Which rows of the Q and G conditions a lower bound can do without

Example 1: V(CH₃)₂ (quartet), in the valence orbitals of 6-31G

V(CH₃)₂, linear at the metal. Its nuclei are fixed at these points, in Å:
V 0 0 0
C2 0 2.07 0
H3 0 2.446 1.034
H4 0.895 2.446 −0.517
H5 −0.895 2.446 −0.517
C6 0 −2.07 0
H7 0 −2.446 1.034
H8 −0.895 −2.446 −0.517
H9 0.895 −2.446 −0.517
We keep 19 electrons in 20 localized ROHF/6-31G valence orbitals of the quartet, freeze 22 core electrons and leave out everything beyond the span of the intrinsic atomic orbitals (built on a minimal ANO-RCC basis, with no 4p shell on V). Filled in Hartree–Fock: 1 = σ(V–C2), 2 = σ(V–C6), 3 = σ(C2–H3), 4 = σ(C2–H4), 5 = σ(C2–H5), 6 = σ(C6–H7), 7 = σ(C6–H8), 8 = σ(C6–H9). Half filled: 9 = sd(V), 10 = d(V), 11 = d′(V). Empty: 12 = d′′(V), 13 = d′′′(V), 14 = σ*(C2–V–C6), 15 = σ*(C2–H3), 16 = σ*(C2–H4), 17 = σ*(C2–H5), 18 = σ*(C6–H7), 19 = σ*(C6–H8), 20 = σ*(C6–H9).

H is the Hamiltonian in these orbitals, defined by its integrals rounded to doubles, and E₀ is its lowest quartet energy, in this finite basis and not the continuum. Energies are in millihartree, measured from the Hartree–Fock energy, rounded to −1021.95516 hartree. Hartree–Fock means the solution that our iterations reach, which need not be the lowest. Bounds are proved, rounding errors included, and other numbers are only computed. The bounds are rounded outwards, and the windows between them come from the printed numbers, as do percentages. A solve can stop short of its optimum, usually by under 0.1 millihartree, so two solves of the same program can differ slightly.

A lower bound L comes from a semidefinite program that writes H − L as a sum of squares, plus terms that vanish at this electron number and spin. The P, Q and G conditions supply the squares O†O in which O is a sum of terms a_p a_q (P), of terms a†_p a†_q (Q), or of terms a†_p a_q and a constant (G). We take the state with S_z = S. The dual program minimizes the energy over one- and two-electron density matrices that give the vanishing terms a zero mean and no allowed square a negative one. No real state need have these relaxed density matrices. A square's mean is a quadratic form in its coefficients, so each condition says that this form's matrix has no negative eigenvalue. To write it, we normal-order the terms with respect to Hartree–Fock, and count distinct products of spin-orbital operators as orthonormal.

An upper bound comes from a trial state, for which we try two or more choices of orbitals and starting point, suggested by a rough solve of a larger program that also has squares of cubic operators, and keep the most promising. Apart from the bound, we compute the state's second-order perturbation correction, from a random sample of its terms if there are too many to sum.

A selected-CI trial state of about 1 million determinants in localized orbitals gives E₀ ≤ −134.8, and second-order perturbation theory would lower its energy by 0.14. P, Q and G give E₀ ≥ −190.4, so the window between the bounds is 55.6 wide.

Each of P, Q and G splits into blocks by the spin of O, with a row for each of its orthonormal two-operator terms. The table describes an optimal certificate. A block's weight is the sum of its squared coefficients, its rank counts the orthogonal squares that weigh over 1 millihartree, and its slack is the mean of its squares in the trial state.
block | rows | rank | weight | slack
same-spin P | 380 | 35 | 1600 | 2.3
opposite-spin P | 400 | 52 | 3200 | 5.6
same-spin Q | 380 | 25 | 330 | 0.6
opposite-spin Q | 400 | 40 | 2500 | 5.9
spin-conserving G | 800 | 143 | 18000 | 36.0
spin-flip G | 800 | 110 | 3200 | 5.1

We now remove rows from Q and G, to make the program smaller. We sort the orbitals into classes: c = 10–13 (most correlated, with an occupation in the trial state more than 0.06 from Hartree–Fock's); f = 1–8 (filled); h = 9 (other half filled); e = 14–20 (other empty). The rows c†e of G are the terms a†_p a_q with p in c and q in e, the rows c†e† of Q are the terms a†_p a†_q, and ∗ is any orbital. Each round tries several removals, solves each roughly to find its loss, and keeps the one that loses least per row. We then solve that one accurately, so its bound can differ a little from what the loss suggests. Before solving, we find the rows' weight in the present certificate, and their deletion cost: the mean that the squares would have at the relaxed density matrices, where they now vanish, if we just deleted those terms.

A round's candidates are all such sets of rows, each within one block, that hold over 3.5% of the rows left in Q and G, counting as one any that would remove the same pairs of orbitals from the same block. With P, Q and G alone, we pass over any candidate that has 30% or more of the weight that Q and G began with. If we have more than eight to choose from, we try the four with the lowest value of (deletion cost + 0.01 × weight + 0.3)/rows^1.5, and four others at random. We leave out of the tables any whose solve doesn't converge. We stop after 11 rounds, or sooner if our losses reach half the window of P, Q and G, or if a round has fewer than four removals to compare.

Round 1, with 2380 rows of Q and G. We try 8 of the 32 candidates.
removal | rows | weight | deletion cost
(a) c†∗† from same-spin Q | 140 | 140 | 0.20
(b) f†∗† from same-spin Q | 248 | 210 | 0.16
(c) e†∗† from same-spin Q | 224 | 170 | 0.18
(d) ∗†∗† from same-spin Q | 380 | 330 | 0.00
(e) e†f from spin-conserving G | 112 | 110 | 104
(f) f†e from spin-flip G | 112 | 1300 | 19.3
(g) e†e from spin-flip G | 98 | 760 | 1.3
(h) ∗†∗ from spin-flip G | 800 | 3200 | 0.00
Losses (here and below, from the unrounded bounds), smallest first: (c) 0.22, (b) 0.34, (g) 3.7, (a) 5.7, (d) 5.7, (f) 13.2, (h) 17.3, (e) 409.
We remove (c), which leaves E₀ ≥ −190.6, a window of 55.8.

Round 2, with 2156 rows of Q and G. We try 8 of the 30 candidates.
removal | rows | weight | deletion cost
(a) f†∗† from same-spin Q | 136 | 13 | 0.04
(b) ∗†∗† from same-spin Q | 156 | 130 | 0.00
(c) c†∗† from opposite-spin Q | 144 | 25 | 1.6
(d) ∗†∗† from opposite-spin Q | 400 | 2500 | 0.00
(e) c†∗ from spin-flip G | 160 | 140 | 1.2
(f) e†∗ from spin-flip G | 280 | 820 | 20.2
(g) ∗†c from spin-flip G | 160 | 330 | 0.95
(h) ∗†f from spin-flip G | 320 | 710 | 21.3
Losses, smallest first: (a) 0.19, (e) 1.4, (g) 1.5, (c) 2.9, (b) 5.5, (d) 11.3, (f) 15.7, (h) 16.3.
We remove (a), which leaves E₀ ≥ −190.8, a window of 56.0.

Round 3, with 2020 rows of Q and G. We try 8 of the 27 candidates.
removal | rows | weight | deletion cost
(a) c†∗† from opposite-spin Q | 144 | 25 | 1.6
(b) e†∗† from opposite-spin Q | 231 | 370 | 25.9
(c) ∗†∗† from opposite-spin Q | 400 | 2500 | 0.00
(d) c†∗ from spin-flip G | 160 | 140 | 1.2
(e) f†f from spin-flip G | 128 | 680 | 2.0
(f) f†∗ from spin-flip G | 320 | 2200 | 21.1
(g) ∗†c from spin-flip G | 160 | 340 | 0.96
(h) ∗†∗ from spin-flip G | 800 | 3200 | 0.00
Losses, smallest first: (d) 1.4, (g) 1.5, (a) 2.8, (e) 4.3, (b) 10.0, (c) 11.3, (f) 16.4, (h) 17.5.
We remove (d), which leaves E₀ ≥ −192.1, a window of 57.3.

Round 4, with 1860 rows of Q and G. We try 8 of the 26 candidates.
removal | rows | weight | deletion cost
(a) c†∗† from opposite-spin Q | 144 | 48 | 1.9
(b) ∗†∗† from opposite-spin Q | 400 | 2600 | 0.00
(c) c†∗ from spin-conserving G | 160 | 1200 | 18.3
(d) f†f from spin-conserving G | 128 | 4500 | 94.2
(e) ∗†c from spin-conserving G | 160 | 1600 | 12.0
(f) f†∗ from spin-flip G | 320 | 1900 | 18.3
(g) ∗†c from spin-flip G | 128 | 170 | 0.35
(h) ∗†∗ from spin-flip G | 640 | 2800 | 0.00
Losses, smallest first: (g) 0.86, (a) 3.4, (b) 12.0, (f) 15.8, (h) 16.2, (c) 81.9, (e) 158, (d) 7620.
We remove (g), which leaves E₀ ≥ −193.0, a window of 58.2.

Round 5, with 1732 rows of Q and G. We try 8 of the 29 candidates.
removal | rows | weight | deletion cost
(a) c†f† from opposite-spin Q | 64 | 50 | 0.40
(b) c†∗† from opposite-spin Q | 144 | 53 | 2.0
(c) e†∗† from opposite-spin Q | 231 | 480 | 27.5
(d) ∗†∗† from opposite-spin Q | 400 | 2800 | 0.00
(e) f†f from spin-flip G | 128 | 510 | 1.4
(f) f†e from spin-flip G | 112 | 1100 | 17.0
(g) ∗†f from spin-flip G | 256 | 530 | 18.1
(h) ∗†∗ from spin-flip G | 512 | 2300 | 0.00
Losses, smallest first: (a) 1.0, (b) 3.9, (e) 4.3, (c) 11.0, (f) 12.7, (d) 13.3, (g) 15.0, (h) 15.3.
We remove (a), which leaves E₀ ≥ −194.0, a window of 59.2.

Round 6, with 1668 rows of Q and G. We try 8 of the 28 candidates.
removal | rows | weight | deletion cost
(a) c†∗† from opposite-spin Q | 80 | 2.1 | 1.6
(b) f†e† from opposite-spin Q | 112 | 370 | 0.81
(c) ∗†∗† from opposite-spin Q | 336 | 2500 | 0.00
(d) e†e from spin-conserving G | 98 | 4400 | 95.6
(e) ∗†c from spin-conserving G | 160 | 1700 | 14.0
(f) f†f from spin-flip G | 128 | 510 | 1.5
(g) e†∗ from spin-flip G | 224 | 680 | 17.2
(h) ∗†∗ from spin-flip G | 512 | 2300 | 0.00
Losses, smallest first: (b) 2.2, (a) 2.8, (f) 4.4, (c) 12.3, (g) 15.0, (h) 15.4, (e) 292, (d) 5870.
We remove (b), which leaves E₀ ≥ −196.3, a window of 61.5.

Round 7, with 1556 rows of Q and G. We try 8 of the 30 candidates.
removal | rows | weight | deletion cost
(a) c†e† from opposite-spin Q | 56 | 1.0 | 0.85
(b) c†∗† from opposite-spin Q | 80 | 1.6 | 1.3
(c) e†∗† from opposite-spin Q | 119 | 23 | 22.0
(d) ∗†∗† from opposite-spin Q | 224 | 1700 | 0.00
(e) e†c from spin-conserving G | 56 | 60 | 2.2
(f) ∗†c from spin-conserving G | 160 | 1700 | 14.8
(g) f†e from spin-flip G | 112 | 1000 | 16.9
(h) ∗†∗ from spin-flip G | 512 | 2300 | 0.00
Losses, smallest first: (a) 1.4, (b) 2.4, (c) 8.0, (d) 10.0, (e) 10.0, (g) 13.4, (h) 16.2, (f) 297.
We remove (a), which leaves E₀ ≥ −197.7, a window of 62.9.

Round 8, with 1500 rows of Q and G. We try 8 of the 28 candidates.
removal | rows | weight | deletion cost
(a) ∗†∗† from opposite-spin Q | 168 | 1300 | 0.00
(b) e†e from spin-conserving G | 98 | 4600 | 102
(c) e†∗ from spin-conserving G | 280 | 4800 | 219
(d) f†f from spin-flip G | 128 | 530 | 1.7
(e) f†∗ from spin-flip G | 256 | 1600 | 17.6
(f) e†f from spin-flip G | 112 | 17 | 16.7
(g) ∗†f from spin-flip G | 256 | 550 | 18.6
(h) ∗†∗ from spin-flip G | 512 | 2300 | 0.00
Losses, smallest first: (d) 4.8, (a) 8.6, (f) 13.0, (e) 15.6, (g) 15.6, (h) 15.9, (b) 7150, (c) 7690.
We remove (h), which leaves E₀ ≥ −213.6, a window of 78.8.

Round 9, with 988 rows of Q and G. We try 8 of the 23 candidates.
removal | rows | weight | deletion cost
(a) f†∗† from opposite-spin Q | 80 | 1300 | 19.8
(b) h†∗† from opposite-spin Q | 39 | 10 | 0.15
(c) ∗†∗† from opposite-spin Q | 168 | 1400 | 0.00
(d) c†f from spin-conserving G | 64 | 11 | 8.5
(e) c†e from spin-conserving G | 56 | 220 | 2.6
(f) h†∗ from spin-conserving G | 40 | 390 | 8.9
(g) e†c from spin-conserving G | 56 | 52 | 2.5
(h) ∗†c from spin-conserving G | 160 | 1700 | 17.0
Losses, smallest first: (b) 0.52, (a) 6.0, (c) 6.0, (g) 11.1, (e) 13.1, (d) 38.7, (f) 67.6, (h) 297.
We remove (b), which leaves E₀ ≥ −214.1, a window of 79.3.

Round 10, with 949 rows of Q and G. We try 8 of the 20 candidates.
removal | rows | weight | deletion cost
(a) e†e† from opposite-spin Q | 49 | 19 | 18.3
(b) ∗†∗† from opposite-spin Q | 129 | 1300 | 0.00
(c) c†f from spin-conserving G | 64 | 11 | 8.5
(d) c†e from spin-conserving G | 56 | 220 | 2.7
(e) e†c from spin-conserving G | 56 | 51 | 2.6
(f) e†f from spin-conserving G | 112 | 150 | 148
(g) e†e from spin-conserving G | 98 | 5200 | 120
(h) ∗†c from spin-conserving G | 160 | 1700 | 17.2
Losses, smallest first: (a) 3.9, (b) 5.4, (e) 11.1, (d) 13.1, (c) 38.8, (h) 298, (f) 490, (g) 8940.
We remove (b), which leaves E₀ ≥ −219.5, a window of 84.7.

In all, removing 66% of the rows of Q and G has taken the window from 55.6 to 84.7.

Example 2: the radical cation of vinylborane with its C1–C2–B–H7 dihedral at 180°, in the valence orbitals of 6-31G

The definitions and methods carry over from above, with every symbol now referring to this example.

C₂H₅B⁺, the radical cation of vinylborane (SMILES C=CB, with its heavy atoms numbered from the left), turned about its C2–B bond so that the dihedral C1–C2–B–H7 is 180° (from 81°). Its nuclei are fixed at these points, in Å:
C1 −0.672 0.332 −0.998
C2 0.319 0.094 −0.133
B 0.398 −0.454 1.274
H4 −1.69 0.541 −0.687
H5 −0.529 0.304 −2.075
H6 1.355 0.247 −0.476
H7 1.481 −0.519 1.728
H8 −0.485 −0.858 1.922
We keep 15 electrons in 17 localized ROHF/6-31G valence orbitals of the doublet, freeze 6 core electrons and leave out everything beyond the span of the intrinsic atomic orbitals (built on a minimal ANO-RCC basis). Filled in Hartree–Fock: 1 = σ(C1–C2), 2 = σ(C1–H4), 3 = σ(C1–H5), 4 = σ(C2–B), 5 = σ(C2–H6), 6 = σ(B–H7), 7 = σ(B–H8). Half filled: 8 = π(C1–C2). Empty: 9 = π*(C1–C2), 10 = σ*(C1–C2), 11 = σ*(C1–H4), 12 = σ*(C1–H5), 13 = σ*(C2–B), 14 = σ*(C2–H6), 15 = p(B), 16 = σ*(B–H7), 17 = σ*(B–H8).

H is the Hamiltonian in these orbitals, defined by its integrals rounded to doubles, and E₀ is its lowest doublet energy, in this finite basis and not the continuum. Energies are in millihartree, measured from the Hartree–Fock energy, rounded to −102.90313 hartree.

A selected-CI trial state of about 1 million determinants in localized orbitals gives E₀ ≤ −157.3, and second-order perturbation theory would lower its energy by 0.13. P, Q and G give E₀ ≥ −230.2, so the window between the bounds is 72.9 wide.

The table describes an optimal certificate.
block | rows | rank | weight | slack
same-spin P | 272 | 41 | 4500 | 5.8
opposite-spin P | 289 | 64 | 5600 | 9.4
same-spin Q | 272 | 10 | 260 | 1.5
opposite-spin Q | 289 | 27 | 2100 | 7.1
spin-conserving G | 578 | 123 | 15000 | 41.4
spin-flip G | 578 | 84 | 3200 | 7.6

We now remove rows from Q and G, to make the program smaller. We sort the orbitals into classes: b = 2, 3, 5–7 (filled bonds to H); B = 11, 12, 14, 16, 17 (empty antibonds to H); f = 1, 4 (other filled); h = 8 (half filled); e = 9, 10, 13, 15 (other empty). The rows b†e of G are the terms a†_p a_q with p in b and q in e, the rows b†e† of Q are the terms a†_p a†_q, and ∗ is any orbital.

Round 1, with 1717 rows of Q and G. We try 8 of the 28 candidates.
removal | rows | weight | deletion cost
(a) b†∗† from same-spin Q | 140 | 140 | 1.2
(b) B†∗† from same-spin Q | 140 | 25 | 0.26
(c) e†∗† from same-spin Q | 116 | 140 | 0.60
(d) ∗†∗† from same-spin Q | 272 | 260 | 0.00
(e) f†∗† from opposite-spin Q | 64 | 680 | 8.3
(f) e†∗† from opposite-spin Q | 120 | 120 | 14.8
(g) B†∗ from spin-conserving G | 170 | 1800 | 96.6
(h) ∗†b from spin-conserving G | 170 | 2200 | 130
Losses (here and below, from the unrounded bounds), smallest first: (b) 0.24, (c) 0.42, (d) 0.46, (a) 0.46, (e) 5.7, (f) 11.6, (g) 1430, (h) 1880.
We remove (d), which leaves E₀ ≥ −230.6, a window of 73.3.

Round 2, with 1445 rows of Q and G. We try 8 of the 23 candidates.
removal | rows | weight | deletion cost
(a) ∗†∗† from opposite-spin Q | 289 | 2200 | 0.00
(b) B†∗ from spin-conserving G | 170 | 1800 | 96.5
(c) f†∗ from spin-conserving G | 68 | 3800 | 67.1
(d) ∗†f from spin-conserving G | 68 | 920 | 63.8
(e) B†∗ from spin-flip G | 170 | 310 | 15.2
(f) e†∗ from spin-flip G | 136 | 330 | 10.9
(g) ∗†e from spin-flip G | 136 | 1100 | 9.9
(h) ∗†∗ from spin-flip G | 578 | 3300 | 0.00
Losses, smallest first: (g) 8.8, (e) 11.9, (f) 12.1, (h) 18.2, (a) 18.9, (d) 778, (c) 1100, (b) 1580.
We remove (h), which leaves E₀ ≥ −248.8, a window of 91.5.

Round 3, with 867 rows of Q and G. We try 8 of the 29 candidates.
removal | rows | weight | deletion cost
(a) b†B† from opposite-spin Q | 50 | 78 | 1.4
(b) b†e† from opposite-spin Q | 40 | 150 | 1.6
(c) B†∗† from opposite-spin Q | 145 | 120 | 19.0
(d) h†∗† from opposite-spin Q | 33 | 170 | 4.2
(e) ∗†∗† from opposite-spin Q | 289 | 2200 | 0.00
(f) B†B from spin-conserving G | 50 | 1500 | 28.0
(g) B†e from spin-conserving G | 40 | 330 | 3.8
(h) ∗†h from spin-conserving G | 34 | 620 | 36.2
Losses, smallest first: (b) 1.4, (a) 1.7, (d) 7.1, (g) 8.5, (c) 10.7, (e) 20.7, (h) 109, (f) 1820.
We remove (a), which leaves E₀ ≥ −250.5, a window of 93.2.

Round 4, with 817 rows of Q and G. We try 8 of the 28 candidates.
removal | rows | weight | deletion cost
(a) b†e† from opposite-spin Q | 40 | 120 | 1.2
(b) B†e† from opposite-spin Q | 40 | 2.8 | 2.7
(c) e†∗† from opposite-spin Q | 120 | 200 | 14.2
(d) ∗†∗† from opposite-spin Q | 239 | 1900 | 0.00
(e) b†e from spin-conserving G | 40 | 1600 | 17.6
(f) B†∗ from spin-conserving G | 170 | 2000 | 120
(g) e†∗ from spin-conserving G | 136 | 1600 | 117
(h) ∗†e from spin-conserving G | 136 | 5900 | 111
Losses, smallest first: (a) 1.1, (b) 2.4, (c) 10.2, (d) 19.0, (e) 96.6, (g) 1760, (h) 1930, (f) 2720.
We remove (a), which leaves E₀ ≥ −251.7, a window of 94.4.

Round 5, with 777 rows of Q and G. We try 8 of the 27 candidates.
removal | rows | weight | deletion cost
(a) B†e† from opposite-spin Q | 40 | 2.5 | 2.4
(b) B†∗† from opposite-spin Q | 95 | 36 | 14.8
(c) e†∗† from opposite-spin Q | 80 | 49 | 12.9
(d) ∗†∗† from opposite-spin Q | 199 | 1600 | 0.00
(e) b†e from spin-conserving G | 40 | 1600 | 18.7
(f) f†∗ from spin-conserving G | 68 | 4600 | 79.8
(g) e†b from spin-conserving G | 40 | 24 | 22.6
(h) ∗†b from spin-conserving G | 170 | 2700 | 166
Losses, smallest first: (a) 2.2, (b) 8.5, (c) 9.1, (d) 17.9, (g) 44.8, (e) 183, (f) 1620, (h) 4610.
We remove (a), which leaves E₀ ≥ −253.9, a window of 96.6.

Round 6, with 737 rows of Q and G. We try 8 of the 26 candidates.
removal | rows | weight | deletion cost
(a) B†∗† from opposite-spin Q | 55 | 26 | 10.1
(b) f†∗† from opposite-spin Q | 64 | 370 | 5.2
(c) h†∗† from opposite-spin Q | 33 | 66 | 2.6
(d) ∗†∗† from opposite-spin Q | 159 | 1200 | 0.00
(e) B†e from spin-conserving G | 40 | 380 | 4.4
(f) B†∗ from spin-conserving G | 170 | 2100 | 124
(g) h†∗ from spin-conserving G | 34 | 920 | 24.2
(h) ∗†b from spin-conserving G | 170 | 2800 | 171
Losses, smallest first: (b) 5.1, (c) 5.6, (a) 6.3, (e) 9.8, (d) 15.7, (g) 261, (f) 2750, (h) 4640.
We remove (b), which leaves E₀ ≥ −259.0, a window of 101.7.

Round 7, with 673 rows of Q and G. We try 8 of the 27 candidates.
removal | rows | weight | deletion cost
(a) b†b† from opposite-spin Q | 25 | 690 | 11.1
(b) h†∗† from opposite-spin Q | 29 | 28 | 1.1
(c) e†∗† from opposite-spin Q | 24 | 4.3 | 2.8
(d) ∗†∗† from opposite-spin Q | 95 | 730 | 0.00
(e) b†B from spin-conserving G | 50 | 4900 | 75.2
(f) B†e from spin-conserving G | 40 | 400 | 4.5
(g) B†∗ from spin-conserving G | 170 | 2200 | 125
(h) e†e from spin-conserving G | 32 | 1300 | 25.4
Losses, smallest first: (b) 2.8, (c) 3.5, (a) 10.1, (f) 10.3, (d) 10.6, (e) 433, (h) 2720, (g) 3060.
We remove (b), which leaves E₀ ≥ −261.8, a window of 104.5.

Round 8, with 644 rows of Q and G. We try 8 of the 23 candidates.
removal | rows | weight | deletion cost
(a) B†B† from opposite-spin Q | 25 | 5.4 | 5.3
(b) ∗†∗† from opposite-spin Q | 66 | 480 | 0.00
(c) B†e from spin-conserving G | 40 | 390 | 4.4
(d) B†∗ from spin-conserving G | 170 | 2300 | 130
(e) e†B from spin-conserving G | 40 | 580 | 4.1
(f) e†e from spin-conserving G | 32 | 1300 | 26.2
(g) e†∗ from spin-conserving G | 136 | 2000 | 133
(h) ∗†f from spin-conserving G | 68 | 1200 | 88.4
Losses, smallest first: (a) 3.5, (b) 7.7, (c) 10.1, (e) 10.6, (f) 2830, (d) 3070, (g) 3890, (h) 6950.
We remove (b), which leaves E₀ ≥ −269.5, a window of 112.2.

In all, removing 66% of the rows of Q and G has taken the window from 72.9 to 112.2.